A moment hierarchy for spins 3/2 on a ring of 11

All 11 sites have spin s = 3/2. H = Σ J Sᵢ·Sⱼ over 11 bonds:
J = 1 on 1–2, 1–11, 2–3, 3–4, 4–5, 5–6, 6–7, 7–8, 8–9, 9–10, 10–11
It has 4,194,304 states and 22 site symmetries. Enclose its ground-state energy E₀.

Bounds are rounded outwards (lower ones down, upper ones up), and μ is rounded up. Gaps and percentages come from the printed bounds.

Luttinger–Tisza. The matrix J has det(x − J) = (x − 2)(x⁵ + x⁴ − 4x³ − 3x² + 3x + 1)². Its lowest eigenvalue is about −1.9190 (2-fold), so J + μ ⪰ 0 for μ = 1.919. Then H + ½Σ μSᵢ² is a sum of squares, and E₀ ≥ −½Σ μ s(s+1) = −½(11×1.919×3.75) ≥ −39.580. With s² instead, unentangled states have ⟨H⟩ ≥ −23.748.

Or split H into solvable pieces and their symmetry images, and add up the minima. S(A) sums the spins on the sites A:
  0.5 S₁·S(2,11) ≥ −0.5×(3/2)×(3 + 1) = −3 [11 images]
Pairs in several pieces get their full J: 2×0.5 = 1 on 1–2 (and pairs equivalent by symmetry). So E₀ ≥ −11×3 = −33. Luttinger–Tisza's optimum would make 0.5 S₁·S(2,11) ≈ −3.60, below its minimum.

From above, couple spins of sizes a and b to c (a ⊗ b → c), step by step. In a coupled state Sᵢ acts as gᵢS(A) (projection theorem), with g = 1 at first. Joining A to B adds the energy K times the product S(A)·S(B), where K = Σ J gᵢgⱼ over the bonds between them:
  Align S(1,10) to 3: g = 1/2.
  Align S(2,4) to 3: g = 1/2.
  Align S(7,9) to 3: g = 1/2.
  S(2,4) with S₃, 3 ⊗ 3/2 → 3/2: product (3.75 − 12 − 3.75)/2 = −6, K = 2×1×(1/2) = 1, energy −6; g scales by (12 − 6)/3.75 = 8/5 and −3/5.
  S(2,3,4) with S₆, 3/2 ⊗ 3/2 → 3: product (12 − 3.75 − 3.75)/2 = 2.25, K = 0, energy 0; g scales by 1/2 and 1/2.
  S(2,3,4,6) with S₅, 3 ⊗ 3/2 → 3/2: product (3.75 − 12 − 3.75)/2 = −6, K = 1×(2/5) + 1×(1/2) = 0.9, energy −5.4; g scales by (12 − 6)/3.75 = 8/5 and −3/5.
  S(7,9) with S₈, 3 ⊗ 3/2 → 3/2: product (3.75 − 12 − 3.75)/2 = −6, K = 2×1×(1/2) = 1, energy −6; g scales by (12 − 6)/3.75 = 8/5 and −3/5.
  S(1,10) with S₁₁, 3 ⊗ 3/2 → 3/2: product (3.75 − 12 − 3.75)/2 = −6, K = 2×1×(1/2) = 1, energy −6; g scales by (12 − 6)/3.75 = 8/5 and −3/5.
  S(1,10,11) with S(2…6), 3/2 ⊗ 3/2 → 2: product (6 − 3.75 − 3.75)/2 = −0.75, K = 1×(16/25)×(4/5) = 0.512, energy −0.384; g scales by 1/2 and 1/2.
  S(1…6,10,11) with S(7,8,9), 2 ⊗ 3/2 → 1/2: product (0.75 − 6 − 3.75)/2 = −4.5, K = 2×1×(2/5)×(4/5) = 0.64, energy −2.88.
So E₀ ≤ −3×6 − 5.4 − 0.384 − 2.88 = −26.664, with S = 1/2.

Matrix-product states of spin 1/2 keeping 10, 30 and 100 multiplets (1 s) certify E₀ ≤ −30.459, −30.487 and −30.487. From below, minimize ⟨H⟩ over moments that obey ⟨O†O⟩ ≥ 0 for O in a growing span of operators, and two commutator conditions that any ground state meets. Quadratics are Sᵢ·Sⱼ, Sᵢ×Sⱼ and the symmetric traceless tensors SᵢᵃSⱼᵇ (also with i = j). Gaps are relative to the best trial energy, −30.487:
  the identity and the 11 spins, which is Luttinger–Tisza with the best μ (5 moments, <0.1 s): E₀ ≥ −39.580, gap 30%
  + quadratics on the 11 bonds (28 moments, <0.1 s): E₀ ≥ −31.559, gap 3.5%
  + quadratics on 22 pairs within distance 2 (55 moments, <0.1 s): E₀ ≥ −31.430, gap 3.1%
  + quadratics on all 55 pairs (95 moments, 0.1 s): E₀ ≥ −31.057, gap 1.9%
  + ⟨[H, Sᵢ·Sⱼ×Sₖ]⟩ = 0 (95 moments, <0.1 s): E₀ ≥ −31.051, gap 1.8%
  + ⟨[O†, [H, O]]⟩ ≥ 0 (95 moments, 0.2 s): E₀ ≥ −31.007, gap 1.7%
  + Sᵢ(Sⱼ·Sₖ) and Sᵢ·Sⱼ×Sₖ on connected sites (175 moments, 0.2 s): E₀ ≥ −30.875, gap 1.3%
So −2.8069 ≤ E₀/11 ≤ −2.7715. Entanglement gains at least −23.748 + 30.487 = 6.739, and the enclosure's width, 0.388, is 5.8% of that.

The quadratics gain 8.523 in reaching −31.057. That bound falls to −31.533 (6% of the gain lost) without Sᵢ·Sⱼ, falls to −36.112 (59% of the gain lost) without Sᵢ×Sⱼ and falls to −31.064 (under 1% of the gain lost) without the tensors.

Uncertified mean ⟨Sᵢ·Sⱼ⟩ in the last relaxation (trial state in brackets):
  distance 1: −2.81 (−2.77) on 11 pairs like 1–2
  distance 2: 1.68 (1.67) on 11 pairs like 1–3
  distance 3: −1.20 (−1.18) on 11 pairs like 1–4
  distance 4: 0.68 (0.68) on 11 pairs like 1–5
  distance 5: −0.23 (−0.23) on 11 pairs like 1–6
The pieces' gap of 8.2% arises as the trial state's unrounded correlations give 0.5 S₁·S(2,11) ≈ −2.77 against −3.

With ⟨H⟩ at most the trial energy, quadratics and commutators certify that in any ground state ⟨Sᵢ·Sⱼ⟩, averaged over the 11 pairs like 1–3, is in [1.48, 1.79], out of [−3.75, 2.25]. Likewise S(S+1) ≤ 3, so the total spin is 1/2.